Ring puckering of 1-bromocyclopentene

Let x measure the puckering of the five-membered ring in 1-bromocyclopentene (SMILES BrC1=CCCC1), as mass-weighted distance from planarity along a relaxed path, in units of 1.7 √u Å. In cm⁻¹, on the whole line,

H = −5.83 d²/dx² + V, V = −655.2x² + 378.5x⁴.

V was fitted to MP2/def2-TZVP energies for |x| ≤ 1.2 (rms error 3 cm⁻¹); the rounded numbers define H. Bound the lowest even and odd levels, E₀ and E₁, and their difference δ. All claims are about this model, not about experiment.

Bounds, including derived ones and any figure marked "at most", are rounded outwards (lower ones down, upper ones up). Widths, ratios and the percentage come from the printed numbers.

V has minima of −283.54 at x = ±0.930, with harmonic quantum 174.8. A tangent to V as a function of x² is an oscillator that lies under it:

V ≈ −285.17 + 1.876x² + 378.5(x² − 0.868)².

Dropping the last term gives E₀ ≥ −281.9, from −285.17 + √(5.83·1.876). That falls short of the best upper bound below by 98% of the zero-point energy, 83.55. The tangent at x² = 0.888 gives E₁ ≥ −268.6, from −298.46 + 3√(5.83·17.016).

Bazley and Fox keep part of what was dropped: R² ≥ RPR for any projector P. For that take

V = −2002.265 + 1085.9x² + 378.5(x² − 2.3)².

Its oscillator has states |n⟩ at −2002.265 + 79.5663(2n + 1), and R = x² − 2.3 has ⟨n|R|n⟩ = 0.03664(2n + 1) − 2.3 and ⟨n + 2|R|n⟩ = 0.03664√((n + 1)(n + 2)). The rest of V is 378.5R². With P on the first N states of a given parity, only finitely many levels move. For N = 1, R|0⟩ = −2.263|0⟩ + 0.05181|2⟩, so the even block is

[16.3, −44.4; −44.4, −1603.4],

with lowest eigenvalue at least −1605; the first unmoved even level is −1286. The smaller of the two bounds E₀, and is still below the tangent bound. Upper ends in the table are Ritz values in the same N + 1 states.

N | E₀ | E₁ | δ | width/final δ | time
1 | [−1605, −37] | [−1446, −49] | [−1409, 1556] | 14000 | 7 ms
2 | [−1288, −94] | [−1130, −119] | [−1036, 1169] | 10000 | 9 ms
4 | [−660, −180] | [−507, −190] | [−327, 470] | 3700 | 8 ms
6 | [−200.8, −199.6] | [−199.96, −199.73] | [−0.4, 1.1] | 6.9 | 10 ms
8 | [−200.037, −199.985] | [−199.782, −199.769] | [0.203, 0.268] | 0.30 | 10 ms
10 | [−199.98869, −199.98838] | [−199.77096, −199.77079] | [0.21742, 0.21790] | 0.0022 | 10 ms
12 | [−199.9884076, −199.9884059] | [−199.7708112, −199.7708095] | [0.2175947, 0.2175981] | 1.6×10⁻⁵ | 20 ms

The two brackets separate at N = 8. At N = 4 the lower bound on E₀ is off by at most 470 and the upper one by at most 20. The last row also gives E₂ in [−57.437699, −57.437692] and E₃ in [−46.822164, −46.822151]. Since E₀ < V(0) = 0, the ground state of 1-bromocyclopentene dips at planarity; the higher eigenvalues of the last row's matrices show that exactly 4 levels lie below the barrier. The splitting is 6.5233 to 6.5235 GHz. E₃ − E₂ is 49 times δ. The semiclassical estimate 174.8·exp(−5.443)/√(eπ) = 0.259, with the barrier integral at the harmonic level, is 1.19 times δ.

With the same V and other masses, and R chosen afresh for each:

change | kinetic coefficient | N | E₀ | δ | lower end/0.2175947
D for H throughout | 3.68 | 14 | [−216.415, −216.414] | [0.021359, 0.021360] | 0.0982
T for H throughout | 2.7 | 16 | [−225.732, −225.731] | [0.0032447, 0.0032448] | 0.0149

Gaps and ratios use the printed bounds unless stated. Intermediate decimals and uncertified values are each rounded from full precision. The final bounds are the row N = 12, and the worked block is the row N = 1.